An electron and a repulsive charge in a hard sphere with a field gradient and an electric field

In atomic units and without spin, H = ½p² + 1/r − 0.9(2z² − x² − y²) + 2z in the continuum ball r < 2, with ψ = 0 at its wall. Enclose E, the lowest level with L_z = 0. Levels are counted within that sector.

Bounds are rounded outwards (lower ones and floors down, upper ones up). Gaps come from the printed numbers.

Split off U = −0.9(2z² − x² − y²) + 2z, which is at least −7.2 − 4 = −11.2 in the ball. The rest separates, and local energies bound its first levels:
level | orbital | at least | with U = −11.2
1 | 1s | 2.363 | −8.837
2 | 2p | 3.430 | −7.770
3 | 3d | 4.961 | −6.239
4 | 2s | 6.433 | −4.767
5 | 4f | 6.858 | −4.342
6 | 3p | 8.619 | −2.581
7 | 5g | 9.087 | −2.113
8 | 4d | 11.351 | 0.151
9 | 6h | 11.634 | 0.434
10 | 3s | 12.822 | 1.622
11 | 7i | 14.488 | 3.288

Try f = (2 − r)Y(0, 0), where Y(ℓ, m) are normalized spherical harmonics with Condon–Shortley signs.
  (2z² − x² − y²)Y(0, 0) = r²[(2√5/5)Y(2, 0)], and ⟨r²⟩ = 8/7.
  zY(0, 0) = r[(√3/3)Y(1, 0)], and ⟨r⟩ = 1.
With ⟨½p²⟩ = 5/4 and ⟨1/r⟩ = 5/4, E ≤ 1.25 + 1.25 ≤ 2.500, and the variance is 4.633. Temple's bound E ≥ ⟨H⟩ − variance/(ρ − ⟨H⟩) needs a floor ρ under level 2 but above ⟨H⟩, and −7.770 is too low.

To raise it, replace U by sU − 11.2(1 − s), so that every level rises with s. A floor ρ for one level then stays valid at larger s. There, each negative root of (H − ρ)v = μ(H − ρ)²v in a basis gives a floor ρ + 1/μ for one of the levels below (Lehmann). With 105 polynomials, and each s chosen beforehand from their Ritz values:
s | floor used | new floors, from level 1 | seconds, given the matrices
0.1 | 3.288 for level 11 | −7.742, −6.761, −5.215, −3.649, −3.320, −1.559, −1.094, 1.189, 1.449, 2.746 | 0.005
0.2 | 2.746 for level 10 | −6.714, −5.732, −4.198, −2.538, −2.302, −0.530, −0.078, 2.220, 2.463 | 0.005
0.4 | 2.220 for level 8 | −4.897, −3.572, −2.181, −0.386, −0.248, 1.551, 1.951 | 0.004
0.55 | 1.551 for level 6 | −3.703, −1.898, −0.684, 1.129, 1.336 | 0.004
0.7 | 1.129 for level 4 | −2.607, −0.232, 0.808 | 0.004
0.75 | 0.808 for level 3 | −2.258, 0.314 | 0.004
With ρ = 0.314 as the floor for level 2, the single function f still gives nothing. Four orthogonal functions, each normalized, do better:
function | row of H | row of H² | coefficient
(2 − r)Y(0, 0) | 2.50, 1.23, −1.11, 0 | 10.88, 4.06, −5.52, −3.22 | −4
r(2 − r)Y(1, 0) | 1.23, 2.30, 1.33, −1.30 | 4.06, 12.46, 4.32, −9.69 | 5
r²(2 − r)Y(2, 0) | −1.11, 1.33, 4.20, 1.45 | −5.52, 4.32, 33.80, 11.39 | −3
r³(2 − r)Y(3, 0) | 0, −1.30, 1.45, 6.45 | −3.22, −9.69, 11.39, 72.99 | 1
That mixture has ⟨H⟩ ≈ 4.31/51 ≈ 0.08, ⟨H²⟩ ≈ 298.81/51 ≈ 5.86 and variance 5.85, so −25 ≤ E ≤ 1.

Lehmann's lower bound is Temple's for the best mixture. Here it and Ritz's upper bound use polynomials in r, x, y and z that vanish at the wall, and Δ ≈ 3.51 is the distance to level 2.
degree | functions | Lehmann from 0.314 | Ritz | gap/Δ | seconds, given the matrices
1 | 1 | no bound | 2.501 | – | 0.003
2 | 3 | no bound | 0.979 | – | 0.003
3 | 6 | −18 | 1 | 5.4 | 0.003
4 | 10 | −4.1 | −0.3 | 1.1 | 0.003
5 | 15 | −1.6 | −0.5 | 0.31 | 0.003
7 | 28 | −0.689 | −0.609 | 0.023 | 0.003
9 | 45 | −0.6154 | −0.6123 | 8.8e-4 | 0.004
11 | 66 | −0.612473 | −0.612419 | 1.5e-5 | 0.005
14 | 105 | −0.612420135 | −0.612420088 | 1.3e-8 | 0.008
The first floor, −7.770, is below E itself.

The best function has ⟨2z² − x² − y²⟩ ≈ 2.75 (f has 0) and ⟨z⟩ ≈ −1.21 (f has 0), and its largest weights are 0.4003 on Y(1, 0), 0.2530 on Y(0, 0), 0.2359 on Y(2, 0), 0.0845 on Y(3, 0) and 0.0214 on Y(4, 0) (uncertified).

Scaling the applied fields:
factor | steps in s | level 2's floor before | after | lower | upper
0.1 | 1 | 2.310 | 3.319 | 2.33814 | 2.33815
0.3 | 3 | 0.070 | 3.172 | 2.07363 | 2.07364
0.7 | 5 | −4.410 | 3.128 | 0.75347 | 0.75348
1 | 6 | −7.770 | 0.314 | −0.61243 | −0.61242
At factor 1.3 no bound was found.